Free energy of the spin-½ compass model on the square lattice with axial second neighbours at T = 4

The infinite square lattice with axial second neighbours has a site at each integer (x,y). Sites that differ by (1,0) share a bond of type 1, that differ by (0,1) share a bond of type 2, and those that differ by (2,0) share a bond of type 3. Each site has Pauli matrices X, Y, Z, and H is the sum of XᵢXⱼ over bonds of type 1, YᵢYⱼ over bonds of type 2 and ZᵢZⱼ over bonds of type 3. Bound f = −T ln tr e^(−H/T) per site.

Bounds are rounded outwards (lower ones down, upper ones up). Gaps and their scale Δ come from the printed numbers, and Δ is rounded up.

Cover the lattice with copies of a tile of N sites. The product of their Gibbs states gives Nf ≤ −T ln tr e^(−H_tile/T) + ⟨cut bonds⟩ (Gibbs–Bogoliubov). For a lower bound, put bonds related by H's symmetries in one class, and divide each coupling in the tile by the share of its class that the tiles keep. H is then the mean of that tiling's symmetric images, and as f is concave in H, Nf is at least the scaled tile's free energy.

The tile 1 = (0,0), 2 = (0,1), repeated by (1,0) and (0,2), has these levels.
even number of ↓: on ↑↑, ↓↓, [0, −1; −1, 0] gives −1, 1
odd number of ↓: on ↑↓, ↓↑, [0, 1; 1, 0] gives −1, 1
The trace is 2e^(1/4) + 2e^(−1/4) ≈ 4.1257, and the cut bonds average zero, so f ≤ −2.8344. It lacks a class of bond, and so gives no lower bound.

The tile 1 = (−1,0), 2 = (0,0), 3 = (1,0), repeated by (3,0) and (0,1), has these levels.
even number of ↓: on ↑↑↑, ↑↓↓, ↓↑↓, ↓↓↑, [1, 1, 0, 1; 1, −1, 1, 0; 0, 1, 1, 1; 1, 0, 1, −1] gives −√5, −1, 1, √5
odd number of ↓: on ↑↑↓, ↑↓↑, ↓↑↑, ↓↓↓, [−1, 1, 0, 1; 1, 1, 1, 0; 0, 1, −1, 1; 1, 0, 1, 1] gives −√5, −1, 1, √5
The trace is 2e^(0.5590) + 2e^(1/4) + 2e^(−1/4) + 2e^(−0.559) ≈ 8.767, so f ≤ −2.8946.

The tile 1 = (−2,0), 2 = (−1,0), 3 = (0,0), 4 = (1,0), repeated by (4,0) and (0,1), has these levels.
even number of ↓: −√13, −√5 (×3), √5 (×3), √13
odd number of ↓: −3, −1 (×3), 1 (×3), 3
The trace is e^(0.90) + e^(3/4) + 3e^(0.56) + 3e^(1/4) + 3e^(−1/4) + … ≈ 18.61, so f ≤ −2.9236.

The tile 1 = (−1,0), 2 = (0,0), 3 = (1,0), 4 = (−1,1), 5 = (0,1), 6 = (1,1), repeated by (3,0) and (0,2), has these levels.
even number of ↓: −5.355, −4.712, −2 − √5 (×2), −1 − 2√2, −√13 (×2), −√5 (×2), 1 − 2√2, −1 (×3), −0.357, 2 − √5 (×2), −2 + √5 (×2), 0.357, 1 (×3), −1 + 2√2, √5 (×2), √13 (×2), 1 + 2√2, 2 + √5 (×2), 4.712, 5.355
odd number of ↓: −5.355, −4.712, −2 − √5 (×2), −1 − 2√2, −√13 (×2), −√5 (×2), 1 − 2√2, −1 (×3), −0.357, 2 − √5 (×2), −2 + √5 (×2), 0.357, 1 (×3), −1 + 2√2, √5 (×2), √13 (×2), 1 + 2√2, 2 + √5 (×2), 4.712, 5.355
With them unrounded, the trace is 2e^(1.34) + 2e^(1.18) + 4e^(1.06) + 2e^(0.96) + 4e^(0.90) + … ≈ 83.752, so f ≤ −2.9519. Scaling 1–2, 2–3, 4–5, 5–6 by 3/2, 1–3, 4–6 by 3 and 1–4, 2–5, 3–6 by 2 makes the trace 2e^(2.69) + 2e^(2.31) + 2e^(2.30) + 2e^(2.15) + 2e^(2.12) + … ≈ 178.368, so f ≥ −3.4559.

These are the bounds from the most compact tiles found, with times that leave out that search.
N | bonds kept | f ≥ | f ≤ | time
2 | 1 of 6 | – | −2.8344 | <0.01 s
3 | 3 of 9 | – | −2.8946 | <0.01 s
4 | 5 of 12 | – | −2.9236 | <0.01 s
5 | 7 of 15 | – | −2.9410 | <0.01 s
6 | 9 of 18 | −3.4559 | −2.9519 | 0.01 s
7 | 11 of 21 | −3.4144 | −2.9596 | 0.02 s
8 | 14 of 24 | −3.3477 | −2.9798 | 0.04 s
9 | 16 of 27 | −3.3465 | −2.9828 | 0.1 s
10 | 19 of 30 | −3.3087 | −2.9967 | 0.5 s

Now order the sites by y, then x. Give each a shield, a few earlier sites, and let h be its bonds to earlier sites. By strong subadditivity, f is at least the mean over sites of ⟨h⟩ − T[S(site and shield) − S(shield)]. Each term alone is at least −T ln λmax(R), where R is e^(−h/T) traced over the site.
(0,0) has the earlier neighbours (−1,0), (−2,0), (0,−1), and R = 2.190. Its shield then grows by (2,−1), (1,−1), (3,−1).
So −4 ln(2.190) gives f ≥ −3.14. The Markov entropy decomposition instead minimizes that mean over density matrices that agree wherever their images under H's symmetries overlap, with shields grown to k sites. Its gap to the best tiling's f ≤ −2.9967 is given relative to Δ = 0.358, the most that the best lower bound lets f lie below −T ln 2.
k | unknown averages | f ≥ | gap/Δ | time
3 | 36 | −3.1343 | 38% | 0.06 s
4 | 120 | −3.1321 | 38% | 0.1 s
5 | 291 | −3.1300 | 37% | 1 s
6 | 1593 | −3.1299 | 37% | 69 s

These are some uncertified averages in the density matrices that attain those bounds.
average | k = 3 | k = 4 | k = 6
⟨XX⟩ on (0,0), (1,0) | −0.231 | −0.231 | −0.227
⟨YY⟩ on (0,0), (0,1) | −0.236 | −0.232 | −0.227
⟨ZZ⟩ on (0,0), (2,0) | −0.231 | −0.227 | −0.227
⟨XX⟩ on (0,0), (−2,0) | 0.055 | 0.054 | 0.053

For comparison, the high-temperature series −T ln 2 − (3/2)T⁻¹ + (9/4)T⁻³ is no bound. It is set beside the bounds on f here.
T | k = 4 ≥ | tiles ≤ | series
16 | −11.184 | −11.149 | −11.184
8 | −5.731 | −5.662 | −5.728
4 | −3.133 | −2.996 | −3.112
2 | −2.035 | −1.779 | −1.855
1 | −1.699 | −1.279 | 0.057